One electron on the bare nuclei of C₅H₆O (SMILES Cc1ccoc1)

The 12 nuclei of C₅H₆O are fixed by this idealized Z-matrix, in bohr and degrees:
C1
C2 C1 2.8
C3 C2 2.7 C1 128
C4 C3 2.6 C2 107 C1 180
O5 C4 2.55 C3 110 C2 0
C6 O5 2.55 C4 107 C3 0
H7 C1 2.05 C2 111 C3 20
H8 C1 2.05 C2 110 C3 −100
H9 C1 2.05 C2 111 C3 140
H10 C3 2.05 C2 128 C1 0
H11 C4 2.05 C3 134 C2 180
H12 C6 2.05 C2 134 C1 0
One nonrelativistic electron in ℝ³ has H = −½Δ − Σ Zᵢ/rᵢ in atomic units. We enclose the deepest levels of this ion, C₅H₆O⁴³⁺.

Bounds are rounded outwards (lower ones down, upper ones up). Percentages come from the printed numbers.

Near a nucleus Z, the other 11 attract by Φ + U₁ + U₂ + …, where the multipole Uₗ has the angular mean square (Mₗrˡ)²/(2l+1), so M₁ is the field. Its 1s level should be near e = −Z²/2 − Φ. Distances are shown rounded, but all sums use them unrounded.
C1: Φ = 6/2.8 + 6/4.94 + 6/6.99 + 8/6.98 + 6/4.85 + 3×1/2.05 + 1/5.72 + 1/8.99 + 1/5.79 ≈ 8.520, so e ≈ −26.520. The fields, 0.77 from C2, 0.25 from C6, 0.25 from C3, 0.24 from H7 and 7 more, combine to M₁ = 1.30; M₂ = 0.282 and M₃ = 0.215.
C2: Φ = 6/2.8 + 6/2.7 + 6/4.26 + 8/4.27 + 6/2.60 + 2×1/4.02 + 1/3.996 + 1/4.28 + 1/6.29 + 1/4.29 ≈ 11.328, so e ≈ −29.328. The fields, 0.89 from C6, 0.82 from C3, 0.77 from C1, 0.44 from O5 and 7 more, combine to M₁ = 0.914; M₂ = 0.628 and M₃ = 0.247.
C3: Φ = 6/4.94 + 6/2.7 + 6/2.6 + 8/4.22 + 6/4.18 + 1/5.25 + 1/6.03 + 1/6.44 + 1/2.05 + 1/4.29 + 1/6.22 ≈ 10.467, so e ≈ −28.467. The fields, 0.89 from C4, 0.82 from C2, 0.45 from O5, 0.34 from C6 and 7 more, combine to M₁ = 1.63; M₂ = 0.516 and M₃ = 0.227.
C4: Φ = 6/6.99 + 6/4.26 + 6/2.6 + 8/2.55 + 6/4.10 + 1/7.68 + 1/7.97 + 1/8.17 + 1/4.13 + 1/2.05 + 1/5.97 ≈ 10.450, so e ≈ −28.450. The fields, 1.2 from O5, 0.89 from C3, 0.36 from C6, 0.33 from C2 and 7 more, combine to M₁ = 1.84; M₂ = 0.579 and M₃ = 0.291.
O5: Φ = 6/6.98 + 6/4.27 + 6/4.22 + 2×6/2.55 + 1/8.24 + 1/7.85 + 1/7.68 + 1/6.18 + 1/3.91 + 1/3.87 ≈ 9.449, so e ≈ −41.449. The fields, 0.92 from C4, 0.92 from C6, 0.34 from C3, 0.33 from C2 and 7 more, combine to M₁ = 1.92; M₂ = 0.480 and M₃ = 0.235.
C6: Φ = 6/4.85 + 6/2.60 + 6/4.18 + 6/4.10 + 8/2.55 + 1/6.45 + 1/5.70 + 1/5.31 + 1/6.19 + 1/5.99 + 1/2.05 ≈ 10.912, so e ≈ −28.912. The fields, 1.2 from O5, 0.89 from C2, 0.36 from C4, 0.34 from C3 and 7 more, combine to M₁ = 1.70; M₂ = 0.605 and M₃ = 0.293.

Cutting space into disjoint balls and their exterior, with Neumann conditions, lowers every level. For a nucleus alone in a ball of radius d, the slopes of hydrogen's regular s and p solutions at Zd give floors, in units of Z²: O (d = 0.7) has its first two levels above −0.503×64 and −0.181×64; C (d = 0.9) has its first two levels above −0.504×36 and −0.183×36; H (d = 0.6) has no level under −2.557. In O5's ball the others attract by at most Σ Z/(distance − 0.7) ≈ 6/6.28 + 6/3.57 + 6/3.52 + 2×6/1.85 + 1/7.54 + 1/7.15 + 1/6.98 + 1/5.48 + 1/3.21 + 1/3.17, which rounds up to 12.1. The exterior's potential is harmonic, so it is lowest on some ball's surface. For each ball, here are that attraction, the floors under its first two levels, and the floor under the potential on its surface.
ball | others | first | second | surface
C1 | 11.7 | −29.9 | −18.3 | −18.4
C2 | 16.0 | −34.2 | −22.6 | −22.7
C3 | 14.6 | −32.8 | −21.2 | −21.3
C4 | 14.9 | −33.1 | −21.5 | −21.6
O5 | 12.1 | −44.3 | −23.7 | −23.6
C6 | 15.5 | −33.7 | −22.1 | −22.2
H12 (the worst H) | 12.4 | −15.0 | – | −14.1
So at most 6 levels lie under ρ = −23.7, set by O5's second level, and the ground energy is at least −44.3, against −968 for the united atom.

With that count, Temple's lower bound lies about σ²/(−23.7 − e) under the energy of a trial function with variance σ². A plain 1s has σ² ≈ M₁²/Z² + 9M₂²/2Z⁴ + 45M₃²/Z⁶. The factor 1 + Σ Uₗ(1/(lZ²) + r/((l+1)Z)), over l ≤ L, cancels those multipoles and gains about 9M₁²/4Z⁴ + 15M₂²/2Z⁶ + 525M₃²/8Z⁸.
C1: σ² ≈ 1.30²/36 + 0.282²/288 + 0.215²/1037 ≈ 0.047, and with every remainder bounded it is at most 0.048, costing 0.048/2.82 = 0.017. Polarizing gains 0.0029 + 1.3×10⁻⁵ + 1.8×10⁻⁶, and leaves σ² ≤ 0.00064, 0.00016, 9.7×10⁻⁵ for L = 1, 2, 3.
C2: σ² ≈ 0.914²/36 + 0.628²/288 + 0.247²/1037 ≈ 0.025, and with every remainder bounded it is at most 0.025, costing 0.025/5.63 = 0.0044. Polarizing gains 0.0015 + 6.3×10⁻⁵ + 2.4×10⁻⁶, and leaves σ² ≤ 0.0017, 9.4×10⁻⁵, 3.2×10⁻⁵ for L = 1, 2, 3.
C3: σ² ≈ 1.63²/36 + 0.516²/288 + 0.227²/1037 ≈ 0.075, and with every remainder bounded it is at most 0.076, costing 0.076/4.77 = 0.016. Polarizing gains 0.0046 + 4.3×10⁻⁵ + 2.0×10⁻⁶, and leaves σ² ≤ 0.0015, 0.00026, 0.00019 for L = 1, 2, 3.
C4: σ² ≈ 1.84²/36 + 0.579²/288 + 0.291²/1037 ≈ 0.095, and with every remainder bounded it is at most 0.096, costing 0.096/4.75 = 0.020. Polarizing gains 0.0059 + 5.4×10⁻⁵ + 3.3×10⁻⁶, and leaves σ² ≤ 0.0020, 0.00042, 0.00031 for L = 1, 2, 3.
O5: σ² ≈ 1.92²/64 + 0.480²/910 + 0.235²/5825 ≈ 0.058, and with every remainder bounded it is at most 0.059, costing 0.059/17.7 = 0.0033. Polarizing gains 0.0020 + 6.6×10⁻⁶ + 2.2×10⁻⁷, and leaves σ² ≤ 0.00034, 4.3×10⁻⁵, 3.2×10⁻⁵ for L = 1, 2, 3.
C6: σ² ≈ 1.70²/36 + 0.605²/288 + 0.293²/1037 ≈ 0.082, and with every remainder bounded it is at most 0.082, costing 0.082/5.21 = 0.016. Polarizing gains 0.0050 + 5.9×10⁻⁵ + 3.4×10⁻⁶, and leaves σ² ≤ 0.0019, 0.00035, 0.00024 for L = 1, 2, 3.

Lehmann's method treats the 6 functions together: if (H−λ)(H−ρ) is negative on the span of m of them, m levels lie between λ and ρ. Terms between sites are bounded by Cauchy–Schwarz. This and Ritz's upper bounds take 0.9 s of interval arithmetic. The table has each level's enclosure without polarization, its widths before rounding as L grows, and the best enclosure.
level | near | L=0 | widths at L=1, 2, 3 | best | width/Φ
1 | O5 | [−41.4528, −41.4494] | 2×10⁻⁵, 2×10⁻⁶, 2×10⁻⁶ | [−41.451482, −41.451479] | 3×10⁻⁵%
2 | C2 | [−29.3328, −29.3283] | 0.0003, 2×10⁻⁵, 7×10⁻⁶ | [−29.329841, −29.329833] | 7×10⁻⁵%
3 | C6 | [−28.929, −28.912] | 0.0004, 6×10⁻⁵, 4×10⁻⁵ | [−28.91750, −28.91745] | 0.0005%
4 | C3 | [−28.484, −28.467] | 0.0004, 0.0001, 0.0001 | [−28.4721, −28.4719] | 0.002%
5 | C4 | [−28.471, −28.449] | 0.0005, 0.0002, 0.0001 | [−28.4561, −28.4559] | 0.002%
6 | C1 | [−26.538, −26.520] | 0.0002, 5×10⁻⁵, 3×10⁻⁵ | [−26.52326, −26.52322] | 0.0005%

The C levels spread over at least 2.80, from C2 up to C1. To more digits C4's e is in [−28.4500478, −28.4500477], so level 5 lies between 0.00585 and 0.00606 below it. The balls' −44.3 was 6.9% too low.